Moment bounds for ions of spin 1/2 and 1 joined by a ligand at 105°

The cluster has five orbitals and seven electrons, with model parameters in eV:
- ion A: orbital d₁ at ε = −1; U = 4
- ligand L: orbitals x and y at ε = −6; U = 4, J = 1.2
- ion B: orbitals d₁ and d₂ at ε = −3.4; U = 4, J = 0.8
Each atom has Σ εᵢnᵢ + U Σ nᵢ↑nᵢ↓, plus Kanamori's (U − 5J/2)nᵢnⱼ − 2J Sᵢ·Sⱼ + J(c†ᵢ↑c†ᵢ↓cⱼ↓cⱼ↑ + h.c.) for each pair of its orbitals. The hopping −t Σσ (c†ᵢσ cⱼσ + h.c.) has t = 1.19 for A(d₁)–L(x); t = −1.19 for B(d₁)–L(x); t = 0.91 for A(d₁)–L(y) and B(d₁)–L(y); t = −0.1 for A(d₁)–B(d₁).

E(S) is this finite model's lowest energy with total spin S, measured from −18.2 eV, the rounded minimum without hopping. Do high-degree operators on single atoms or bilinears between atoms give the better lower bound?

Bounds are rounded outwards (lower ones down, upper ones up). Gaps and percentages come from the printed numbers, and those marked ≤ are rounded up.

Writing n(s) for n electrons with spin s, the interacting atoms have these lowest energies at and near their fillings:
- A: 0(0) at 0; 1(1/2) at −1; 2(0) at 2
- L: 2(0) at −9.2; 2(1) at −11.6; 3(1/2) at −12; 4(0) at −12
- B: 1(1/2) at −3.4; 2(0) at −3.6; 2(1) at −5.2; 3(1/2) at −2.2

Without hopping, a lowest state has 1(1/2) on A, 4(0) on L and 2(1) on B, at −1 − 12 − 5.2. With it, numerical eigenvectors give E(1/2) ≤ −1.20667 and E(3/2) ≤ −1.22847. For certified lower bounds we minimize ⟨H⟩ over symmetric moments that make ⟨X†Y⟩ positive semidefinite for X and Y in one list for the whole cluster, in a state annihilated by Σnᵢ − 7, by the total Sᶻ − S and S⁺, and by operators that lead to an impossible sector. The list always has 1, c, c† and the bilinears within each atom.

One route adds the bilinears between atoms, which gives the D, Q and G conditions. The other makes each interacting atom's density matrix positive, and adds the spin-½ parts of its cubic operators c†cc and quintic ones c†c†ccc, with adjoints, in which just one orbital, a hopping one, appears an odd number of times. For example, with L's orbitals numbered in order, the commutator of c₁↑ with that atom's energy is −6c₁↑ + 4n₁↓c₁↑ + 0.4n₂↑c₁↑ + 1.6n₂↓c₁↑ − 1.2S⁻₂c₁↓ + 1.2c†₁↓c₂↓c₂↑. Spin dressing adds Sᶻc↑ + S⁻c↓, with an ion's spin and another atom's hopping electron.

constraints | moments for each S | seconds | E(1/2) ≥ | E(3/2) ≥ | gap/|E(1/2)|
atomic density matrices | 127, 127 | 0.3 | −1.597 | −1.2361 | 32%
those + cubic | 277, 277 | 0.5 | −1.362 | −1.22850 | 13%
those + cubic + quintic | 549, 549 | 1.8 | −1.348 | −1.22848 | 12%
DQG | 273, 273 | 0.4 | −1.20668 | −1.22848 | ≤0.01%
DQG + atomic density matrices | 285, 285 | 0.8 | −1.20668 | −1.22848 | ≤0.01%
both routes | 645, 645 | 3.2 | −1.20668 | −1.22848 | ≤0.01%
both + spin dressing | 847, 847 | 4.7 | −1.20668 | −1.22848 | ≤0.01%

For the doublet, which hopping takes down to −1.21 eV, DQG ends within 0.01 meV, while the atomic route leaves 141.33 meV. The trial states put the doublet 21.8 meV above the quartet, and the table proves at least 21.79 meV. These are some uncertified optimal moments for S = 1/2, each rounded on its own, where a hop is Σσ (c†c + h.c.).

mean of | first row | with cubic | DQG | last row | trial state, symmetrized
electrons in A(d₁) | 1.000 | 1.065 | 1.134 | 1.134 | 1.134
electrons in L(x) | 1.551 | 1.765 | 1.827 | 1.827 | 1.827
electrons in L(y) | 1.912 | 1.865 | 1.904 | 1.904 | 1.904
electrons in B(d₁) | 1.000 | 1.085 | 1.135 | 1.135 | 1.135
electrons in B(d₂) | 1.537 | 1.220 | 1.000 | 1.000 | 1.000
spin squared on A | 0.750 | 0.701 | 0.649 | 0.649 | 0.649
spin squared on B | 1.329 | 1.615 | 1.831 | 1.831 | 1.831
hop A(d₁)–L(x) | 1.176 | 0.687 | 0.559 | 0.559 | 0.559
hop A(d₁)–L(y) | 0.286 | 0.503 | 0.396 | 0.396 | 0.396
hop A(d₁)–B(d₁) | 1.075 | 0.062 | 0.094 | 0.094 | 0.094
hop L(x)–B(d₁) | −1.174 | −0.654 | −0.559 | −0.559 | −0.559
spin product of A and B | −0.531 | −0.673 | −0.806 | −0.806 | −0.806

Scaling every hopping changes the comparison as follows, leaving out S = 3/2 (within 1 meV throughout).

S | factor | E(S) ≤ | with cubic | gap | DQG | gap
1/2 | 0.25 | −0.091796 | −0.0930 | 1.3% | −0.091797 | ≤0.01%
1/2 | 0.5 | −0.34859 | −0.3647 | 4.6% | −0.34860 | ≤0.01%
1/2 | 2 | −3.98245 | −4.385 | 10% | −3.98272 | ≤0.01%
1/2 | 4 | −12.31844 | −12.482 | 1.3% | −12.31847 | ≤0.01%